First stop band for sound in a laminate of three layers

Longitudinal waves cross an infinite laminate of period 1, obeying −(p u′)′ = λ w u with λ = (2πν)². Its layers have thicknesses d = 0.3, 0.6 and 0.1, moduli p = 4, 10 and 5, and densities w = 1.5, 12 and 1.5. Bound the frequencies ν₁ and ν₂ at the edges of the first gap.

Bounds are rounded outwards (lower ones down, upper ones up). Percentages come from the printed numbers, and those after “at least” are rounded down.

The edges are the two lowest antiperiodic eigenvalues λⱼ = 1/xⱼ, and by Hadamard's theorem the period's transfer matrix has (2 + tr T)/4 = Π(1 − λxⱼ). A layer with r = d/p, m = wd and φ² = λrm multiplies (u, pu′) by [[cos φ, r sin φ/φ], [−λm sin φ/φ, cos φ]]. The running product T is a power series with exact rational coefficients, shown here cut short and rounded:

through layer | r | m | T₁₁ | T₁₂ | T₂₁ | T₂₂
1 | 0.075 | 0.45 | 1 − 0.016875λ + 4.7461×10⁻⁵λ² | 0.075 − 0.00042188λ | −0.45λ + 0.0025313λ² | 1 − 0.016875λ + 4.7461×10⁻⁵λ²
2 | 0.06 | 7.2 | 1 − 0.259875λ + 0.013564λ² | 0.135 − 0.021954λ | −7.65λ + 0.73963λ² | 1 − 0.772875λ + 0.053386λ²
3 | 0.02 | 0.15 | 1 − 0.414375λ + 0.028824λ² | 0.155 − 0.037624λ | −7.8λ + 0.79016λ² | 1 − 0.794625λ + 0.057849λ²

The full, unrounded product has
(2 + tr T)/4 ≈ 1 − 0.30225 λ + 0.02166814 λ² − 0.0005867612 λ³ + 8.411857×10⁻⁶ λ⁴ − 7.486831×10⁻⁸ λ⁵ + …

The xⱼ are the Green's operator's eigenvalues, all positive, and Newton's identities give its traces sₙ = Σ xⱼⁿ:
s₁ = Σr Σm/4 = 0.155×7.8/4 = 0.30225
s₂ ≈ 0.30225 s₁ − 0.02166814 × 2 ≈ 0.04801878
s₃ ≈ 0.30225 s₂ − 0.02166814 s₁ + 0.0005867612 × 3 ≈ 0.009724765
s₄ ≈ 0.30225 s₃ − 0.02166814 s₂ + 0.0005867612 s₁ − 8.411857×10⁻⁶ × 4 ≈ 0.002042534
s₅ ≈ 0.30225 s₄ − 0.02166814 s₃ + 0.0005867612 s₂ − 8.411857×10⁻⁶ s₁ + 7.486831×10⁻⁸ × 5 ≈ 0.0004326457

Since x₁ ≤ s₁, ν₁ ≥ 0.289 (Lyapunov, Krein). The ratio sₙ/sₙ₋₁ bounds x₁ from below, being a weighted mean of the xⱼ. Likewise the roots of (s₃ − xs₂)(s₅ − xs₄) = (s₄ − xs₃)² are Ritz values, and bound x₁ and x₂ from below. From these s₂ to s₅, x² − 0.259895x + 0.0100978 ≈ 0, so x₁ ≥ 0.21234 and x₂ ≥ 0.0475. Each leaves less of s₅ for the other: x₁⁵ + x₂⁵ ≤ s₅, with x₂ ≤ x₁, gives x₁ ≤ 0.21242 and x₂ ≤ 0.0627. The exact traces confirm all four. Without rounding, in terms of ν = 1/(2π√x), and ending at other traces, against a true gap of about 0.35198 (uncertified, from the roots of 2 + tr T):

last trace | ν₁ | ν₂ | share of the gap proved
1 | ≥ 0.289 | ≥ 0.409 | none
2 | [0.339, 0.400] | ≥ 0.409 | 2.56%
3 | [0.3444, 0.3537] | ≥ 0.474 | 34.2%
4 | [0.3451, 0.3464] | [0.542, 0.983] | 55.6%
5 | [0.345327, 0.345386] | [0.635, 0.730] | 82.3%
6 | [0.3453383, 0.3453408] | [0.681, 0.703] | 95.4%
7 | [0.3453388, 0.3453390] | [0.6943, 0.6983] | 99.1%
8 | [0.3453388, 0.3453389] | [0.69675, 0.69749] | 99.8%
9 | [0.3453388, 0.3453389] | [0.69721, 0.69736] | 99.97%

Nine traces take 23 ms and forbid 0.3453389 < ν < 0.69721, a band 68% as wide as its central frequency. By their upper bounds, the two edges supply at least 70% and 17% of s₁, and 98% and 1.4% of s₃. The travel time is Σ√(rm) ≈ 0.184 + 0.657 + 0.0548, so Bragg's condition gives ν ≈ 0.558, inside the gap.